Temple and Schur bounds for Fe₃ as a sulfide-bridged linear trimer

Site 1 is Fe³⁺ (s = 5/2); sites 2, 3 are Fe²⁺ (s = 2). H = Σ J Sᵢ·Sⱼ over 3 bonds (model values, cm⁻¹):
J = 150 on 2–3
J = 90 on 1–2
J = 70 on 1–3
Bound E(S), the lowest energy of total spin S, and find the ground state's spin.

Bounds are rounded outwards (lower ones down, upper ones up), and the terms of Schur's sum are rounded up. Errors and differences come from the printed numbers.

With S(…) summing spins, H is H₀ = 150 S₂·S₃ + 70 S₁·S(2,3) plus V = 20 S₁·S₂. If S(2,3) has spin a, H₀ has Kambe's levels ε = 40 a(a+1) + 35 S(S+1) − 1206.25. Also 20 S₁·S₂ ≥ −20×2×(5/2 + 1) = −140.

By Weyl, a sector's nth level is at least its nth ε − 140; ρ is this bound for n = 2. Its first Kambe state has ⟨H⟩ = η ≥ E, where each bond of V adds J × projection factors × the dot product of the groups it joins. V's squared elements w to other states follow from 6j symbols, and only nonzero ones are listed. Temple gives E ≥ η − Σw/(ρ − η) if η < ρ. The Schur complement gives E ≥ L if L < ρ and Σ w/(ε − 140 − L) ≤ η − L.

S = 3/2, 4 multiplets: a = 1 at ε = −995, 2 at −835, 3 at −595, 4 at −275.
  η = −995 + 20×(1/2)×(−7/2) = −1030, and ρ = −975.
  To a = 2 at −835: w = 20²×441/80 = 2205
  Temple: E ≥ −1030 − 2205/55 ≥ −1070.1.
  Schur: L = −1057 works, as 2205/82 ≤ 26.891 ≤ 27.

S = 1/2, 2 multiplets: a = 2 at ε = −940, 3 at −700.
  η = −940 + 20×(1/2)×(−7) = −1010, and ρ = −840.
  To a = 3 at −700: w = 20²×1 = 400
  Temple: E ≥ −1010 − 400/170 ≥ −1012.4.
  Schur: L = −1012.4 works, as 400/172.4 ≤ 2.33 ≤ 2.4.

S = 5/2, 5 multiplets: a = 0 at ε = −900, 1 at −820, 2 at −660, 3 at −420, …
  η = −900 + 0 = −900, and ρ = −960.
  To a = 1 at −820: w = 20²×35/2 = 7000
  Temple fails, as η ≥ ρ.
  Schur: L = −1018.9 works, as 7000/58.9 ≤ 118.85 ≤ 118.9.

Diagonalization certifies −1044.6396 ≤ E(3/2) ≤ −1044.6395. Errors from that upper end, relative to η − E ≈ −1030 + 1044.6395 = 14.6395, with Schur and Ritz keeping the lowest Kambe states exactly:
  Weyl: ≥ −1135 (617%)
  Temple: ≥ −1070.1 (174%)
  1 state: ≥ −1057 (84%), ≤ −1030 (100%)
  2 states: ≥ −1044.703 (0.43%), ≤ −1044.29 (2.4%)
  3 states: ≥ −1044.6396 (<0.01%), ≤ −1044.6388 (<0.01%)
With the true second level, about −882.33, in place of ρ, Temple's formula would give −1030 − 2205/147.67 ≈ −1044.93, an error of 2.0%.

For other spins Weyl gives E(7/2) ≥ −715 from a = 1, E(9/2) ≥ −240 from a = 2, E(11/2) ≥ 385 from a = 3, and no less for the rest. So S = 3/2 is lowest, by between −1018.9 + 1044.6395 = 25.7395 and −1010 + 1044.6396 = 34.6396 cm⁻¹.